Rabi model with a Stark term: which of two sectors lies lower

A doublet (σz = ±1, σ₊ = σ₋† = |↑⟩⟨↓|) couples to an untruncated oscillator a. In units of a's quantum,
H = a†a + 2.5σz − 0.25σz a†a + 1.5(a + a†)(σ₊ + σ₋).
E₁ is the lowest energy among the states that H connects to |0,↓⟩ (no quanta), and E₂ the same for |0,↑⟩. Enclose E₂ − E₁.

Bounds are rounded outwards (lower ones down, upper ones up), and pivots are rounded down. Gaps come from the printed numbers.

First sector. aσ₊ annihilates |0,↓⟩, and a†σ₊ and a†σ₋ alternately generate |0,↓⟩, |1,↑⟩, |2,↓⟩, |3,↑⟩, |4,↓⟩, …. In this chain d(n) = ⟨n|H|n⟩ and β(n) = ⟨n−1|H|n⟩², counting sites from 0.
|2j,↓⟩: d(2j) = 2j − 2.5 + 0.25(2j) = 2.5j − 2.5, β(2j) = 2.25(2j).
|2j+1,↑⟩: d(2j+1) = (2j+1) + 2.5 − 0.25(2j+1) = 1.5j + 3.25, β(2j+1) = 2.25(2j+1).
Thus d = −2.5, 3.25, 0, 4.75, 2.5, 6.25, 5, 7.75, … and β = 0, 2.25, 4.5, 6.75, 9, 11.25, 13.5, 15.75, ….

Second sector. aσ₋ annihilates |0,↑⟩, and a†σ₋ and a†σ₊ alternately generate |0,↑⟩, |1,↓⟩, |2,↑⟩, |3,↓⟩, |4,↑⟩, ….
|2j,↑⟩: d(2j) = 2j + 2.5 − 0.25(2j) = 1.5j + 2.5, β(2j) = 2.25(2j).
|2j+1,↓⟩: d(2j+1) = (2j+1) − 2.5 + 0.25(2j+1) = 2.5j − 1.25, β(2j+1) = 2.25(2j+1).
Thus d = 2.5, −1.25, 4, 1.25, 5.5, 3.75, 7, 6.25, … and β = 0, 2.25, 4.5, 6.75, 9, 11.25, 13.5, 15.75, ….

In the first sector, ψ = (50, −19, 22, −10, 7, −3, 1) has Σψ² = 3504 and Σdψ² = −6250 + 1173.25 + 475 + 122.5 + 56.25 + 5 = −4418, and the links subtract 2(950√2.25 + 418√4.5 + 220√6.75 + 70√9 + 21√11.25 + 3√13.5) ≥ 6349.4, so ⟨H⟩ ≤ (−4418 − 6349.4)/3504 ≤ −3.072. For any weight q > 0, a link can lower the energy by at most qψ(n)² + (β/q)ψ(n−1)², by a completed square. So H ≥ diag R, with R(n) = d(n) − q(n) − β(n+1)/q(n+1) and q(0) = 0. In the second sector, q(2j) = 0.625(2j) and q(2j+1) = 0.5(2j+1) give
R(2j) = 1.5j + 2.5 − 0.625(2j) − 4.5 = 0.25j − 2,
R(2j+1) = 2.5j − 1.25 − 0.5(2j+1) − 3.6 = 1.5j − 5.35.
Beyond site 8, R(n) ≥ R(10) = −0.75 ≥ x = −2.781, so there the pivots of H − x, eliminated inwards by p(n) = d(n) − x − β(n+1)/p(n+1), are at least q(n). From q(9) = 4.5, rounding down:
p(8): 11.281 − 20.25/4.5 → 6.781
p(7): 9.031 − 18/6.781 → 6.376
p(6): 9.781 − 15.75/6.376 → 7.31
p(5): 6.531 − 13.5/7.31 → 4.684
p(4): 8.281 − 11.25/4.684 → 5.879
p(3): 4.031 − 9/5.879 → 2.5
p(2): 6.781 − 6.75/2.5 → 4.081
p(1): 1.531 − 4.5/4.081 → 0.428
p(0): 5.281 − 2.25/0.428 → 0.023
All are positive, so E₂ ≥ −2.781 > −3.072 ≥ E₁.

Conversely, for E₂, ψ = (14, −50, 26, −27, 14, −10, 5, −2, 1) has Σψ² = 4427 and Σdψ² = 490 − 3125 + 2704 + 911.25 + 1078 + 375 + 175 + 25 + 8.5 = 2641.75, and the links subtract 2(700√2.25 + 1300√4.5 + 702√6.75 + 378√9 + 140√11.25 + 50√13.5 + 10√15.75 + 2√18) ≥ 14934, so ⟨H⟩ ≤ (2641.75 − 14934)/4427 ≤ −2.776. For E₁, q(2j) = 0.625(2j) and q(2j+1) = 0.625(2j+1) give
R(2j) = 2.5j − 2.5 − 0.625(2j) − 3.6 = 1.25j − 6.1,
R(2j+1) = 1.5j + 3.25 − 0.625(2j+1) − 3.6 = 0.25j − 0.975.
Beyond site 6, R(n) ≥ R(8) = −1.1 ≥ x = −3.08, and from q(7) = 4.375:
p(6): 8.08 − 15.75/4.375 → 4.48
p(5): 9.33 − 13.5/4.48 → 6.316
p(4): 5.58 − 11.25/6.316 → 3.798
p(3): 7.83 − 9/3.798 → 5.46
p(2): 3.08 − 6.75/5.46 → 1.843
p(1): 6.33 − 4.5/1.843 → 3.888
p(0): 0.58 − 2.25/3.888 → 0.001
Hence 0.291 ≤ E₂ − E₁ ≤ −2.776 + 3.08 = 0.304.

With more digits, and the two gaps' sum relative to the splitting of about 0.297:
last site kept | E₁ | E₂ | both gaps/splitting | decided | time
1 | [−4.85, −2.86] | [−5.15, −1.77] | 18 | no | 5 ms
3 | [−3.60, −3.03] | [−3.62, −2.61] | 5.3 | no | 5 ms
5 | [−3.083, −3.069] | [−2.87, −2.75] | 0.45 | yes | 6 ms
8 | [−3.07523, −3.07499] | [−2.7797, −2.7778] | 0.0072 | yes | 7 ms
11 | [−3.0750921, −3.0750906] | [−2.7784139, −2.7784044] | 3.7e-5 | yes | 7 ms
So 0.296676 ≤ E₂ − E₁ ≤ 0.296688 from the last row, against 1.25 without the coupling. The last row's upper states have ⟨a†a⟩ ≈ 0.555 and ⟨σz⟩ ≈ −0.725, against ⟨a†a⟩ ≈ 1.69 and ⟨σz⟩ ≈ −0.507 (uncertified).

With the couplings scaled by λ:
λ | E₂ − E₁
0.25 | [1.18, 1.19]
0.5 | [0.990, 0.991]
0.75 | [0.681, 0.682]
1 | [0.296, 0.297]
1.25 | [0.0397, 0.0398]
1.5 | [0.00174, 0.00175]
2 | [0.000000580, 0.000000582]